Ground-state energy of soft matter in 6 dimensions with the Hertzian repulsion max(0, 1 − r/1.5)^(5/2)

Identical classical particles lie in 6 dimensions at mean density 1, with the pair energy v(r) = max(0, 1 − r/1.5)^(5/2). They may coincide. Bound e₀, the infimum of the energy per particle e over all periodic configurations, with any cell and any number of particles in it.

Bounds are rounded outwards (lower ones down, upper ones up). Unless stated otherwise, gaps come from the printed bounds, and shares of the gap are rounded so that they add up.

Poisson summation gives, for any smooth and rapidly falling radial h,
e = [ĥ(0) − h(0)]/2 + ½ Σ n (v − h)(r) + ½ Σ m ĥ(k),
where n is the mean number of partners at distance r, m ≥ 0 is the Bragg intensity at |k| > 0 (1 for each reciprocal vector of a lattice), and transforms use exp(−2πik·x). The first term is Cohn and Kumar's bound if h ≤ v and ĥ ≥ 0. Numerically v̂(0) = 1.181, and v̂ dips to −5.7×10⁻⁵ at k = 1.94, so h = v isn't allowed.

The best trial crystal from a wider scan, and four of its rivals, with each pair on a site costing v(0) = 1. Both v and e use the unrounded r, and e covers all shells, with the tail bounded.
crystal | per site | first three r (n) on other sites | v(r) | e, at most
D₆⁺ | 1 | 1.225 (32), 1.414 (60), 1.871 (192) | 0.0144, 0.000782, 0 | 0.2543
D₆* | 1 | 1.122 (12), 1.375 (64), 1.587 (60) | 0.0318, 0.00202, 0 | 0.2552
E₆* | 1 | 1.265 (54), 1.55 (72), 2.001 (432) | 0.00967, 0, 0 | 0.2612
E₆ | 2 | 1.449 (144), 2.049 (540), 2.509 (1440) | 0.000218, 0, 0 | 0.516
E₆* | 2 | 1.42 (108), 1.74 (144), 2.246 (864) | 0.000649, 0, 0 | 0.536

A certificate of degree 3. With x = πr² and y = πk², the transform takes x, x², x³ times e⁻ˣ to 3 − y, 12 − 8y + y², 60 − 60y + 15y² − y³ times e⁻ʸ. So
h = (0.707 + 0.001973x + 0.1465x² − 0.02462x³) e⁻ˣ has
ĥ = (0.993719 + 0.303227y − 0.2228y² + 0.02462y³) e⁻ʸ.
Interval arithmetic proves h ≤ v and ĥ ≥ 0. It's nearly tight at r = 0.67 (v = 0.2278, h = 0.2275), r = 1.41 (v = 0.0008818, h = 0.0008446) and k = 1.3 (ĥ = 3.9×10⁻⁵). With ĥ(0) = 0.99372 it gives e₀ ≥ 0.14.

Higher degrees, verified in the same way, with the best of five widths. Gaps are relative to the upper bound. The shells (uncertified) are the first with a weight over 0.001 in the relaxed optimum, the cheapest n, m ≥ 0 that obey Poisson's formula to that degree. No configuration need have them.
degree | x/πr² | r (n) | k (m) | lower bound | gap | seconds (for that width)
3 | 1 | 0.669 (0.7), 1.406 (137) | 1.303 (92.3) | 0.147 | 42% | 0.06
7 | 1 | 0.687 (0.9), 1.379 (111), 2.064 (792) | 1.259 (70.3), 1.949 (590) | 0.2000 | 21% | 0.05
15 | 1 | 0.685 (0.89), 1.372 (106), 1.994 (518) | 1.254 (67.8), 1.9 (433) | 0.2092 | 18% | 0.09
27 | 1 | 0.686 (0.89), 1.372 (105), 1.989 (500) | 1.253 (67.6), 1.896 (423) | 0.2097 | 18% | 0.2
41 | 2 | 0.686 (0.89), 1.372 (105), 1.989 (500) | 1.253 (67.6), 1.896 (423) | 0.2097 | 18% | 0.3
So 0.2097 ≤ e₀ ≤ 0.2543.

The gap, from unrounded values, shell by shell in the best trial state:
shell | n or m | share of gap
r = 1.225 | 32 | 28.9%
r = 1.414 | 60 | 5.9%
r = 1.871 | 192 | 9.0%
k = 1.225 | 32 | 3.2%
k = 1.414 | 60 | 49.4%
k = 1.871 | 192 | 0.3%
Farther shells supply 3.3%.

The last h also proves e₀ ≥ 0.5371ρ − 0.3274 at every density ρ.